9 repelling beads joined by 11 springs

Classical beads a to i move in three dimensions. Each of the springs ab, bc, bf, bh, cd, cf, ci, de, df, dh, fg has the energy r²/2, and each of the 36 pairs of beads adds 1/r², r being their distance. Springs can cross. Enclose the lowest energy E₀.

Bounds are rounded outwards (lower ones down, upper ones up), the best c down, and energies in other dimensions up. Gaps come from the printed bounds.

For any w > 0, 1/r² ≥ m(w) − wr²/2 with m = √(2w), and equality at w = 2/r⁴. Giving each pair a weight w leaves Σ m(w) plus a quadratic form in the positions, with the matrix Ω = L − L(w), where L is the springs' graph Laplacian and L(w) that of the weights. So Ω ⪰ 0 proves E₀ ≥ Σ m(w).

Equal weights. The degrees are 1, 4, 4, 4, 1, 4, 1, 2, 1, and det(λ − L) = λ(λ² − 5λ + 3)(λ² − 6λ + 4)(λ⁴ − 11λ³ + 37λ² − 46λ + 18). Its lowest nonzero root, 0.6972, must cover the eigenvalue 9w of L(w), so w = 0.07746 (rounded down) and E₀ ≥ 14.16.

Paths. There are 11, 15, 9, 1 pairs at graph distances D = 1, 2, 3, 4. Try w = c/D⁴. By Cauchy–Schwarz a pair's r² is at most D times the sum of r² along a shortest path, so it loads each spring there by c/D³, shared equally among such paths. The loads, divided by c, are
ci fg: 1 + 3/8 + 4/27 = 1.5231
ab de: 1 + 3/8 + 3/27 + 1/64 = 1.5017
bc bf cd df: 1 + (17/6)/8 + (13/6)/27 + (1/3)/64 = 1.4396
bh dh: 1 + (7/3)/8 + (5/3)/27 + (1/3)/64 = 1.3586
cf: 1 + 2/8 + 1/27 = 1.287
Loads up to 1 keep Ω ⪰ 0, so c ≈ 0.657. The unrounded c gives m ≈ 1.1459, 0.2865, 0.1273, 0.0716 and E₀ ≥ 18.11. Testing Ω directly allows c = 0.7285, for 19.08.

Free weights. E is convex in the Gram matrix of the beads, so its minimum in 8 dimensions is easy to find, and its unrounded distances give the best w, here rounded down.
pairs | D | r | w | m
ab de | 1 | 1.350 | 0.602 | 1.0973
bc bf cd df | 1 | 1.352 | 0.598 | 1.0936
bh dh | 1 | 1.336 | 0.627 | 1.1198
cf | 1 | 1.246 | 0.828 | 1.2869
ci fg | 1 | 1.351 | 0.6 | 1.0954
ac af ce ef | 2 | 2.545 | 0.0476 | 0.3085
ah eh | 2 | 2.305 | 0.0708 | 0.3763
bd | 2 | 1.769 | 0.204 | 0.6387
bg bi dg di | 2 | 2.511 | 0.0503 | 0.3172
cg fi | 2 | 2.470 | 0.0537 | 0.3277
ch fh | 2 | 1.916 | 0.148 | 0.5441
ad be | 3 | 3.099 | 0.0216 | 0.2078
ag ai eg ei | 3 | 3.383 | 0.0152 | 0.1744
gh hi | 3 | 3.121 | 0.021 | 0.2049
gi | 3 | 3.431 | 0.0144 | 0.1697
ae | 4 | 4.398 | 0.00534 | 0.1033
Ω has the diagonal 0.175, 1.249, 1.079, 1.249, 0.175, 1.079, 0.18, 0.266, 0.18, and exact elimination finds only the positive pivots 0.175, 0.342, 0.814, 1.01, 0.002, 0.493, 0.0008, 0.0008. So E₀ ≥ 19.720. Weights of 14 digits (0.01 s) give 19.731406, and with the best of 150 descents in 3D,
19.731406 ≤ E₀ ≤ 19.731407.

Relative to the upper bound, the gap is 28% with equal weights, 8.2% with paths, 3.3% with the best c and under 0.0001% with free weights. The relaxed optimum spans 3 dimensions (numerically), with Σx² = 11.2, 6.66, 6.52 along its principal axes. The best energies found in 1D (33.2299) and in 2D (20.5345) obey the same bound.